A four-state model of the number of promoted electrons in chlorocarbene, bounded by hand

Chlorocarbene, HCCl, lies in the yz plane, with z pointing from C to Cl and H on the +y side. It has C–H = 1.12 Å, C–Cl = 1.71 Å and ∠HCCl = 102°. Take the Coulomb Hamiltonian Ĥ of 10 electrons (14 more are frozen) in 8 orbitals: 7a′² 8a′² 9a′² 2a″² 10a′² of Hartree–Fock (RHF) in cc-pVDZ, and the 3 virtual combinations closest to the STO-3G space. A is the number of promoted electrons, the total occupation of the orbitals that RHF leaves empty.

Keep only the RHF determinant Φ and the normalized parts 10a′² → 3a″² of ĤΦ, 8a′ 2a″ → 3a″ 11a′ of ĤΦ and 9a′ 2a″ → 3a″ 11a′ of ĤΦ. In that order, rounding defines a finite model. With rows separated by semicolons, the energy above Φ's, in 0.01 Eh, is
H = [0, 3, 8, 6; 3, 38, 0, 0; 8, 0, 113, 3; 6, 0, 3, 111],
and A = 0.1B, with
B = [0, 0, 0, 0; 0, 20, 0, 0; 0, 0, 20, 0; 0, 0, 0, 20].
Enclose ⟨B⟩ in the lowest eigenvector ψ of H, whose eigenvalue is E₀. Bounds are rounded outwards.

The bounds on s² and 2sΔ, and the second proof's energy U, are rounded up before they are used. Widths and the percentage come from the printed numbers.

Without its first row and column, H has Gershgorin discs that start at 38, 113 − 3 = 110 and 111 − 3 = 108. By interlacing, its second eigenvalue is at least β = 38. The discs of B give 0 ≤ B ≤ 20. A trial vector with mean energy U and variance σ² is within an angle of ψ whose sine s obeys s² ≤ σ²/(σ² + (β − U)²). If B has mean b and variance Δ² in it, splitting ψ along and across it gives b − 2sΔ − s²(b − 0) ≤ ⟨B⟩ ≤ b + 2sΔ + s²(20 − b).

Φ itself has U = b = 0, σ² = 3² + 8² + 6² = 109 and Δ² = 0. So s² ≤ 109/(109 + 38²) ≈ 0.0702, 2sΔ ≤ 0, and ⟨B⟩ lies in [0.0, 1.5].

First-order perturbation theory gives (1, −3/38, −8/113, −6/111), and 20 times that rounds to v = (20, −2, −1, −1). Then v·v = 406, Hv = (−20, −16, 44, 6) and Bv = (0, −40, −20, −20), so U = −418/406 ≈ −1.02956, σ² = 2628/406 − U² ≈ 5.4129, b = 120/406 ≈ 0.296 and Δ² = 2400/406 − b² ≈ 5.824. So s² ≤ 5.4129/(5.4129 + 39.03²) ≈ 0.00355, 2sΔ ≤ 0.288, and ⟨B⟩ lies in [0.00, 0.66].

Correcting each entry but the first by its residual over H_ii − U gives (20, −2 + 18.1/39, −1 − 43/114, −1 − 5/112), and 5 times that rounds to v = (100, −8, −7, −5). Then v·v = 10138, Hv = (−110, −4, −6, 24) and Bv = (0, −160, −140, −100), so U = −11046/10138 ≈ −1.0895640, σ² = 12728/10138 − U² ≈ 0.068325, b = 2760/10138 ≈ 0.272 and Δ² = 55200/10138 − b² ≈ 5.371. So s² ≤ 0.068325/(0.068325 + 39.09²) ≈ 4.48×10⁻⁵, 2sΔ ≤ 0.0311, and ⟨B⟩ lies in [0.241, 0.305].

A second proof needs no gap. If H + λB − L is positive, its mean in ψ gives λ⟨B⟩ ≥ L − E₀ ≥ L − U, with U = −1.08956 from the last v. Each L is just under the lowest eigenvalue of H + λB, found numerically, at the best of 12 round λ of each sign. For λ = 0.1 and L = −1.06502 that matrix is [1.06502, 3, 8, 6; 3, 41.06502, 0, 0; 8, 0, 116.06502, 3; 6, 0, 3, 114.06502]. Eliminating from the last row up, exactly but shown rounded, leaves [0.749411, 3, 7.842195; 3, 41.06502, 0; 7.842195, 0, 115.986118], then [0.219174, 3; 3, 41.06502], and finally 0.219174 − 3²/41.06502 ≈ 1×10⁻⁵. All pivots are positive, so ⟨B⟩ ≥ (−1.06502 + 1.08956)/0.1 = 0.2454.

For λ = −0.1 and L = −1.11754 that matrix is [1.11754, 3, 8, 6; 3, 37.11754, 0, 0; 8, 0, 112.11754, 3; 6, 0, 3, 110.11754]. Eliminating from the last row up, exactly but shown rounded, leaves [0.790617, 3, 7.836538; 3, 37.11754, 0; 7.836538, 0, 112.035809], then [0.242476, 3; 3, 37.11754], and finally 0.242476 − 3²/37.11754 ≈ 3×10⁻⁶. All pivots are positive, so ⟨B⟩ ≤ (−1.11754 + 1.08956)/(−0.1) = 0.2798.

The second proof's interval is 1.9 times narrower than the first proof's best. Together they put ⟨B⟩ in [0.2454, 0.2798], and this model's ⟨A⟩ in [0.02454, 0.02798]. Diagonalization (uncertified) gives E₀ = −1.09045, a second eigenvalue of 38.2 against β = 38, and ⟨B⟩ = 0.262, of whose size the width is 13%. With all ¹A′ states of these orbitals, ⟨A⟩ would be 0.11; the bounds cover neither the truncation nor the rounding.